Ground-state bootstrap of coupled anharmonic modes

On the whole of ℝ², with ħ = 1, H = ½(p_x² + p_y²) + V and
  V = 0.5x² + 0.25x⁴ + 0.5y² + 0.25y⁴ + 0.25xy² + 0.25y³.
Bound the ground energy E₀ on both sides.

Bounds, including derived ones, are rounded outwards (lower ones down, upper ones up). Widths, growth factors and percentages come from the printed numbers, and keep two significant digits.

The partial derivatives of V are
  V_x = x³ + 0.25y² + x
  V_y = y³ + 0.5xy + 0.75y² + y
Stationarity, ⟨[H, O]⟩ = 0, gives
  O = xp_x: ⟨p_x²⟩ = ⟨x⁴⟩ + 0.25⟨xy²⟩ + ⟨x²⟩
  O = yp_y: ⟨p_y²⟩ = ⟨y⁴⟩ + 0.5⟨xy²⟩ + 0.75⟨y³⟩ + ⟨y²⟩
  O = p_x: ⟨x³⟩ + 0.25⟨y²⟩ + ⟨x⟩ = 0
  O = p_y: ⟨y³⟩ + 0.5⟨xy⟩ + 0.75⟨y²⟩ + ⟨y⟩ = 0
So E₀ = ⟨ε⟩, with ε = 0.75x⁴ + 0.75y⁴ + 0.625xy² + 0.625y³ + x² + y².

Every state has ⟨O†O⟩ ≥ 0, and the ground state also has ⟨O†[H, O]⟩ ≥ 0, as O cannot lower its energy. For O = ∂_x + W, with a polynomial W, these are ⟨P⟩ ≥ 0 and ⟨N⟩ ≥ 0, where
  P = xV_x + W² − W_x, N = ½V_xx − 2WV_x + 0.5|∇W|², and likewise in the other variables.

From below:
  O = ∂_x + 1.2x + 0.2y²: P₁ = x⁴ + 0.04y⁴ + 0.73xy² + 2.44x² − 1.2
  O = ∂_y + 0.1 + 1.1y + 0.1y²: P₂ = 1.01y⁴ + 0.5xy² + 0.97y³ + 2.23y² + 0.02y − 1.09
  ε − 0.5P₁ − 0.5P₂ = 0.25x⁴ + 0.225y⁴ + 0.01xy² + 0.14y³ − 0.22x² − 0.115y² − 0.01y + 1.145
This equals 1.04 + vᵀGv, where the positive pivots of G's Gaussian elimination show that it is a sum of squares:
  v = (y², xy, x², y, 1), G = [0.225, 0, −0.004, 0.07, −0.084; 0, 0.008, 0, 0.005, 0; −0.004, 0, 0.25, 0, −0.11; 0.07, 0.005, 0, 0.053, −0.005; −0.084, 0, −0.11, −0.005, 0.105], pivots ≈ 0.23, 0.0080, 0.25, 0.028, 0.0072
Hence E₀ ≥ 1.04.

From above:
  O = ∂_x + 1.6x: N₃ = −3.2x⁴ − 0.8xy² − 1.7x² + 1.78
  O = ∂_y + 1.6y: N₄ = −3.2y⁴ − 1.6xy² − 2.4y³ − 1.7y² + 0.25x + 0.75y + 1.78
  −ε − 0.36N₃ − 0.35N₄ − 0.01V_x + 0.07V_y = 0.402x⁴ + 0.37y⁴ − 0.01x³ + 0.223xy² + 0.285y³ − 0.388x² + 0.035xy − 0.355y² − 0.0975x − 0.1925y − 1.2638
This equals −1.52 + vᵀGv:
  v = (y², xy, x², y, x, 1), G = [0.37, 0, −0.014, 0.1425, 0.0927, −0.213; 0, 0.028, 0, 0.0188, −0.00977, −0.0092; −0.014, 0, 0.402, 0.00977, −0.005, −0.21; 0.1425, 0.0188, 0.00977, 0.071, 0.0267, −0.09625; 0.0927, −0.00977, −0.005, 0.0267, 0.032, −0.04875; −0.213, −0.0092, −0.21, −0.09625, −0.04875, 0.2562], pivots ≈ 0.37, 0.028, 0.40, 0.0029, 0.0034, 0.012
Hence E₀ ≤ 1.52.

Give weight 1 to x and y and weight 2 to each momentum. Both conditions, for all O up to a total weight, and stationarity, for products of two such O, form a semidefinite program in the moments. Its least and greatest ⟨H⟩ bound E₀, and its duals are checked exactly. The width between the bounds is relative to the zero-point energy, E₀ − min V ≈ 1.22.

constraints | free moments | lower | upper | width | seconds
⟨V⟩ with position moments only | 14 | −0.0001 | none | — | 0.009
weight 2, without ⟨O†[H, O]⟩ ≥ 0 | 11 | 1.07 | none | — | 0.01
weight 2 (8 operators) | 17 | 1.07 | 1.48 | 0.34 | 0.03
weight 3 (16 operators) | 35 | 1.21839 | 1.230 | 0.0095 | 0.06
weight 4 (30 operators) | 52 | 1.2192982 | 1.21941 | 9.2×10⁻⁵ | 0.3
weight 5 (50 operators) | 85 | 1.21930130 | 1.21930137 | 5.7×10⁻⁸ | 2

Trial states give E₀ ≤ 1.2209 (Hartree product) and E₀ ≤ 1.21930131 (44 oscillator states a variable). The bootstrap's upper bound passes the first at weight 4.

With constraints left out at weight 4, each bound's distance from the opposite end of the best interval, [1.21930130, 1.21930131], grows by the factor in brackets:

restriction | lower | upper
no O above weight 2 mixes variables | 1.219285 (×5.2) | 1.21990 (×5.5)
⟨O†O⟩ only without momenta | 1.11 (×35000) | 1.237 (×160)
⟨O†[H, O]⟩ ≥ 0 only to weight 3, stationarity kept | 1.21852 (×250) | 1.230 (×98)
⟨O†O⟩ only to weight 3 | 1.21866 (×210) | 1.2216 (×21)
no O of weight 4 acts on x | 1.21897 (×110) | 1.2241 (×44)

The same constraints bound other means. The further columns are uncertified.

mean of | certified at weight 4 | a loose optimum at weight 2, without ⟨O†[H, O]⟩ ≥ 0 | Hartree product state
x | [−0.04899, −0.04888] | −0.052 | −0.049
y | [−0.13472, −0.13459] | −0.15 | −0.13
x² | [0.35752, 0.35773] | 0.42 | 0.36
y² | [0.38847, 0.38877] | 0.47 | 0.39
xy | [0.01390, 0.01400] | 0.020 | 0.0065
x⁴ | [0.36007, 0.36038] | 0.18 | 0.36
p_x² | [0.70995, 0.71008] | 0.60 | 0.71

The variance of x is at least 0.355, so the dipole sum rule makes its polarizability at least 4 × 0.355² ≥ 0.504. A Gaussian with variances 0.35 and 0.36, centred at (−0.05, −0.14), gives E₀ ≤ 1.22826, above the best upper bound by 0.73% of the zero-point energy. The harmonic approximation min V + ½Σω, with min V ≈ 0 and ω ≈ 1, 1, gives 1, which is provably too low.